The order of the low levels of BeH₂⁴⁺ (line with spacings R and 3R/2, R = 1.25 bohr)

Two electrons move in the continuum around fixed nuclei: H(1), Be and H(2) lie on a line in that order, with spacings R and 3R/2, where R = 1.25. In atomic units Ĥ = h₁ + h₂ + 1/r₁₂, with h = −∇²/2 − 1/r_H(1) − 4/r_Be − 1/r_H(2). Energies omit the nuclear repulsion, 4/1.25 + 4/1.875 + 1/3.125 ≈ 5.653. The point group is C∞v, of whose rotations about the z axis only multiples of 45° are used to sort the states. Levels are numbered 1¹Σ⁺, 2¹Σ⁺, … in each sector. How much of their order can be proved?

Bounds are rounded outwards (lower ones down, upper ones up). Gaps come from the printed numbers.

The states of h below −0.9 are counted by the eigenvalues above 1 of its Birman–Schwinger kernel. Expanding that in 1950 Sturmians, with a bound on the rest, shows that eigenvalue number 31 is at most 0.94, so there are only 30: 10×σ + 6×π + 3×δ + φ. Gaussian orbitals |i⟩ approximate those, and 7×σ + 3×π + δ more allow for correlation. Bounds on their residuals prove h ≥ Σ eᵢ|i⟩⟨i| − 0.9(1 − P), where P projects on all 45. These are the main ones used below, with their radius about the centre of charge, their mean inverse distance from each kind of centre (which shows where they sit) and their e:

orbital | √⟨r²⟩ | ⟨1/r_H(1)⟩ | ⟨1/r_Be⟩ | ⟨1/r_H(2)⟩ | e
1σ | 0.447 | 0.81 | 4.00 | 0.53 | −9.338
2σ | 1.34 | 1.39 | 1.05 | 0.45 | −3.654
3σ | 1.49 | 0.53 | 1.00 | 0.87 | −3.258
1π | 1.26 | 0.67 | 1.07 | 0.48 | −3.136
4σ | 2.0 | 0.56 | 0.67 | 0.94 | −2.196
2π | 2.1 | 0.54 | 0.57 | 0.51 | −1.851
5σ | 2.4 | 0.67 | 0.66 | 0.48 | −1.827
1δ | 2.2 | 0.46 | 0.55 | 0.39 | −1.683
6σ | 2.9 | 0.49 | 0.55 | 0.35 | −1.635

Without repulsion a configuration has its bare energy, the sum of its e. A state with an electron outside P is only known to lie above −9.338 − 0.9 = −10.238, a ceiling on every bound from these orbitals. Bazley's projection restores part of the repulsion: by Cauchy–Schwarz, 1/r₁₂ is at least the operator that is (Q r₁₂ Q)⁻¹ on a set Q of configurations and 0 elsewhere, so that replacement lowers every level. Here Q holds all 2025 products, and the true Ĥ in the same space gives upper bounds (40 s). Each gap is relative to the level's distance below the one-electron ion at −9.335.

level | leading configuration (uncertified) | its bare energy | lower | upper | gap
1¹Σ⁺ | (1σ)² 98% | −9.338 − 9.338 = −18.676 | −16.484 | −16.319 | 2.4%
1³Σ⁺ | 1σ 2σ 97% | −9.338 − 3.654 = −12.992 | −12.127 | −12.116 | 0.40%
2¹Σ⁺ | 1σ 2σ 94% | −9.338 − 3.654 = −12.992 | −12.036 | −12.009 | 1.0%
2³Σ⁺ | 1σ 3σ 97% | −9.338 − 3.258 = −12.596 | −11.865 | −11.856 | 0.36%
3¹Σ⁺ | 1σ 3σ 91% | −9.338 − 3.258 = −12.596 | −11.770 | −11.741 | 1.2%
1³Π | 1σ 1π 96% | −9.338 − 3.136 = −12.474 | −11.586 | −11.572 | 0.63%
1¹Π | 1σ 1π 93% | −9.338 − 3.136 = −12.474 | −11.508 | −11.480 | 1.3%
3³Σ⁺ | 1σ 4σ 96% | −9.338 − 2.196 = −11.534 | −10.950 | −10.935 | 0.94%
4¹Σ⁺ | 1σ 4σ 91% | −9.338 − 2.196 = −11.534 | −10.925 | −10.903 | 1.4%
2³Π | 1σ 2π 95% | −9.338 − 1.851 = −11.189 | −10.670 | −10.656 | 1.1%
2¹Π | 1σ 2π 95% | −9.338 − 1.851 = −11.189 | −10.668 | −10.654 | 1.1%
4³Σ⁺ | 1σ 5σ 88% | −9.338 − 1.827 = −11.165 | −10.620 | −10.609 | 0.86%
5¹Σ⁺ | 1σ 5σ 82% | −9.338 − 1.827 = −11.165 | −10.588 | −10.570 | 1.5%
5³Σ⁺ | 1σ 6σ 93% | −9.338 − 1.635 = −10.973 | −10.547 | −10.537 | 0.83%
1³Δ | 1σ 1δ 93% | −9.338 − 1.683 = −11.021 | −10.527 | −10.513 | 1.2%
1¹Δ | 1σ 1δ 93% | −9.338 − 1.683 = −11.021 | −10.526 | −10.512 | 1.2%

The same calculation puts every other level at −10.508 or above, so exactly 5·1 + 3·2 + 5·3 + 3·6 = 44 states lie lower, counting each level's spin and spatial degeneracy. The proved order is 1¹Σ⁺ < 1³Σ⁺ < 2¹Σ⁺ < 2³Σ⁺ < 3¹Σ⁺ < 1³Π < 1¹Π < 3³Σ⁺ < 4¹Σ⁺ < {2³Π, 2¹Π} < 4³Σ⁺ < 5¹Σ⁺ < 5³Σ⁺ < {1³Δ, 1¹Δ}, with overlapping enclosures in braces. Repulsion puts 5³Σ⁺ below 1¹Δ, although 1σ 6σ starts 0.048 above 1σ 1δ.

Separate Temple–Lehmann bounds with correlated Gaussians narrow 1¹Σ⁺ to [−16.3280067, −16.3279863], 1³Σ⁺ to [−12.118618, −12.117677], 2¹Σ⁺ to [−12.01239, −12.01195], 3¹Σ⁺ to [−11.74411, −11.74346] and 1³Π to [−11.574566, −11.574153].

Where one configuration makes up at least half of both a triplet and a singlet of the same symmetry, the best of these enclosures test Hund's rule. The means are those of the pure configuration in each spin:

configuration | levels | ⟨r₁₂⟩ | ⟨1/r₁₂⟩ | singlet − triplet | lower level
1σ 2σ | 1³Σ⁺, 2¹Σ⁺ | 1.28, 1.22 | 0.918, 1.08 | [0.105287, 0.106668] | triplet
1σ 3σ | 2³Σ⁺, 3¹Σ⁺ | 1.50, 1.48 | 0.779, 0.946 | [0.11189, 0.12154] | triplet
1σ 1π | 1³Π, 1¹Π | 1.25, 1.18 | 0.959, 1.12 | [0.066153, 0.094566] | triplet
1σ 4σ | 3³Σ⁺, 4¹Σ⁺ | 1.92, 1.91 | 0.614, 0.654 | [0.010, 0.047] | triplet
1σ 2π | 2³Π, 2¹Π | 2.05, 2.05 | 0.565, 0.570 | [−0.012, 0.016] | undecided
1σ 5σ | 4³Σ⁺, 5¹Σ⁺ | 2.21, 2.18 | 0.605, 0.676 | [0.021, 0.050] | triplet
1σ 1δ | 1³Δ, 1¹Δ | 2.14, 2.14 | 0.543, 0.548 | [−0.013, 0.015] | undecided